The best shape of cluster for the pair-hopping model on the strained honeycomb lattice at n = 5/6

Spin-½ electrons move on an infinite two-dimensional lattice with sites A and B in each cell. Each cell's bonds, with the far end's cell offset in brackets, are of two types:
  α (zigzag chains): B–A(1,0), B–A(0,1), with t = 1, W = 1
  β (between chains): A–B, with t = 1.4, W = 1.96
Each site has three bonds.

  H = Σ_bonds [−t T_ij − W P_ij],

with T_ij = Σ_σ (c†_iσ c_jσ + h.c.), n_i = n_i↑ + n_i↓ and P_ij = c†_i↑ c†_i↓ c_j↓ c_j↑ + h.c. There are n = 5/6 electrons per site, or 5/3 per cell, and e is the ground-state energy per site.

Which of these clusters of seven sites gives the highest lower bound on e? Sites are named by position, so B10 is site B of cell (1,0).
  (a) A02 B02 B11 A12 B20 A21 A30
  (b) A02 B02 B11 A12 A20 B20 A21
  (c) A00 B00 A01 B01 B10 A11 A20
  (d) A02 B02 A10 B10 A11 B11 A12
  (e) A00 B00 A01 B01 A02 A10 B10
  (f) A01 B01 A10 B10 A11 B11 A12
  (g) A01 B01 A02 B02 B10 A11 B11
  (h) B00 A01 B01 A02 A10 B10 A11
  (i) A00 B00 A01 B01 A10 B10 A11

Bounds are rounded outwards (lower ones down, upper ones up). Gaps come from the printed numbers.

Averaging a ground state over the lattice's symmetries keeps its energy and gives equivalent terms equal means. All sites are equivalent. So if a cluster operator h has the same total coefficient, for each type of term, as one cell of H − μ Σ n_i, then 2e − (5/3)μ = ⟨h⟩, which is at least the lowest level λ of h over all sectors of particle number and Sᶻ. Each bound has its own best μ, and a cluster's means refer to a mixture of the lowest states of h with the right density. A cell has two α bonds and one β bond, so with the sites numbered as listed, equal weights are:
cluster | bonds | shape | weight of a bond (α, β) | of a site
(a) | α 24 34 36 56 57, β 12 | path | 2/5, 1 | 2/7
(b) | α 24 34 37 67, β 12 56 | path | 1/2, 1/2 | 2/7
(c) | α 23 46 56 57, β 12 34 | path | 1/2, 1/2 | 2/7
(d) | α 27 45 67, β 12 34 56 | path | 2/3, 1/3 | 2/7
(e) | α 23 26 45, β 12 34 67 | tree | 2/3, 1/3 | 2/7
(f) | α 25 45 67, β 12 34 56 | tree | 2/3, 1/3 | 2/7
(g) | α 23 26 56, β 12 34 67 | tree | 2/3, 1/3 | 2/7
(h) | α 12 15 34 37 67, β 23 56 | 6-ring, one dangling site | 2/5, 1/2 | 2/7
(i) | α 23 25 47 67, β 12 34 56 | 6-ring, one dangling site | 1/2, 1/3 | 2/7

Upper bounds come from trial states. Uncorrelated sites, filled at random, have energy 0. A BCS state (on-site pair amplitudes up to 0.21) gives e ≤ −2.0410. Separate strips holding 8/9 of the bonds, in matrix-product states of bond dimension 120, give e ≤ −2.0348. A gap is the distance from a lower bound to −2.0410, relative to the energy 2.0410 gained over the uncorrelated sites.

Each bound is at its best μ. N lists the particle numbers in one optimal mixture, with uncertified probabilities.
cluster | equal weights | optimized weights | gap | N | seconds
(a) | −3.2939 | −2.8627 | 40% | 5 (0.17), 6 (0.83) | 2
(b) | −2.9810 | −2.8549 | 40% | 4 (0.08), 6 (0.92) | 0.9
(c) | −2.9506 | −2.6759 | 31% | 5 (0.17), 6 (0.83) | 2
(d) | −2.7891 | −2.6746 | 31% | 4 (0.08), 6 (0.92) | 2
(e) | −2.7490 | −2.4374 | 19% | 4 (0.08), 6 (0.92) | 2
(f) | −2.7983 | −2.4270 | 19% | 4 (0.08), 6 (0.92) | 1
(g) | −2.6180 | −2.4045 | 18% | 4 (0.08), 6 (0.92) | 2
(h) | −2.6474 | −2.4612 | 21% | 4 (0.08), 6 (0.92) | 2
(i) | −2.5830 | −2.4341 | 19% | 4 (0.05), 5 (0.07), 6 (0.88) | 0.9

Cluster (g) is best after optimization, while with equal weights (i) is best. More bonds do not settle it: (h) has 7, against 6 in (g). Reweighting helps (a) most, by 0.4312.

The weights of (a), at μ = −1.43, round to
  h = −1.35 T_24 − 0.49 T_34 − 0.12 T_36 − 0.04 T_56 − 1.4 T_12 − 1.44 P_24 − 0.49 P_34 − 0.02 P_36 − 0.05 P_56 − 1.96 P_12 + 0.68 n_1 + 1.49 n_2 + 0.33 n_3 + 0.32 n_4 + 0.02 n_5 + 0.02 n_6.
With 0, 1, 2, … electrons the lowest levels are about 0.00, −1.09, −3.18, −3.24, −3.348, −3.348, −3.348, −3.342, −3.342, −3.23, −3.16, −2.16, −1.46, 2.70, 5.72. The proved minimum gives e ≥ [−3.3482 − 1.43 × 5/3]/2 ≥ −2.8658. A separate certificate, not shown, has less rounded coefficients, and its own minimum over all particle numbers gives −2.8627.

The weights of (f), at μ = −0.98, round to
  h = −1.85(T_25 + T_45)/2 − 0.15 T_67 − 0.31(T_12 + T_34)/2 − 1.09 T_56 − 1.97(P_25 + P_45)/2 − 0.03 P_67 − 0.3(P_12 + P_34)/2 − 1.66 P_56 + 0.22(n_1 + n_3)/2 + 0.39(n_2 + n_4)/2 + 1.03 n_5 + 0.27 n_6 + 0.05 n_7.
The levels are about 0.00, −1.13, −3.13, −3.12, −3.218, −3.195, −3.221, −3.14, −3.07, −2.69, −2.51, −2.03, −1.76, 1.54, 3.92. The proved minimum gives e ≥ [−3.2209 − 0.98 × 5/3]/2 ≥ −2.4272. A separate certificate with less rounded coefficients gives −2.4270.

For (g), at μ = −1.09, h is the sum over rows of the coefficient times the average of the operators.
operators | equal share | mean at equal shares (uncertified) | optimized coefficient, rounded
T_ij on α bonds, total −2:
  T_23 | 1/3 | 0.88 | −0.65
  T_26 | 1/3 | 0.66 | −0.94
  T_56 | 1/3 | 1.43 | −0.41
T_ij on β bonds, total −1.4:
  T_12 | 1/3 | 1.46 | −0.69
  T_34 | 1/3 | 1.61 | −0.2
  T_67 | 1/3 | 1.00 | −0.51
P_ij on α bonds, total −2:
  P_23 | 1/3 | 0.21 | −0.66
  P_26 | 1/3 | 0.14 | −1.24
  P_56 | 1/3 | 0.42 | −0.1
P_ij on β bonds, total −1.96:
  P_12 | 1/3 | 0.46 | −1
  P_34 | 1/3 | 0.53 | −0.19
  P_67 | 1/3 | 0.30 | −0.77
n_i, total 2.18:
  n_1 | 1/7 | 0.93 | 0.26
  n_2 | 1/7 | 0.98 | 0.87
  n_3 | 1/7 | 0.99 | 0.2
  n_4 | 1/7 | 0.94 | 0.14
  n_5 | 1/7 | 0.64 | −0.01
  n_6 | 1/7 | 1.01 | 0.57
  n_7 | 1/7 | 0.34 | 0.15
The levels are about 0.00, −0.86, −2.38, −2.59, −2.986, −2.957, −2.993, −2.944, −2.94, −2.50, −2.20, −1.18, −0.52, 2.30, 4.36. The proved minimum gives e ≥ [−2.9933 − 1.09 × 5/3]/2 ≥ −2.4050. A separate certificate with less rounded coefficients gives −2.4045. Equal weights let ⟨T_56⟩ exceed ⟨T_26⟩ by 0.77, and the optimum brings both to about 0.89.

The gap 0.3635 of (g) splits among the terms of H by the difference of their uncertified means:
term | coefficient per site | mean in the bound | in the best trial state | part of the gap
T_ij on α bonds | −1 | 0.8943 | 0.6627 | 0.232
T_ij on β bonds | −0.7 | 1.2739 | 1.3379 | −0.045
P_ij on α bonds | −1 | 0.2303 | 0.1395 | 0.091
P_ij on β bonds | −0.98 | 0.3960 | 0.3084 | 0.086

Two shapes can share H, each adding its own λ. Pairing (g) with (a), (b), (c), (d), (e), (f), (h) or (i) gains nothing at this precision.

Result: −2.4045 ≤ e ≤ −2.0410, a gap of 18%. The lower bound comes from the separate certificate for cluster (g).

With W set to zero, the optimized bounds become (a) −2.2685, (b) −2.2603, (c) −2.1611, (d) −2.1588, (e) −1.9599, (f) −1.9600, (g) −1.9348, (h) −1.9534 and (i) −1.9583, so the lead is unchanged.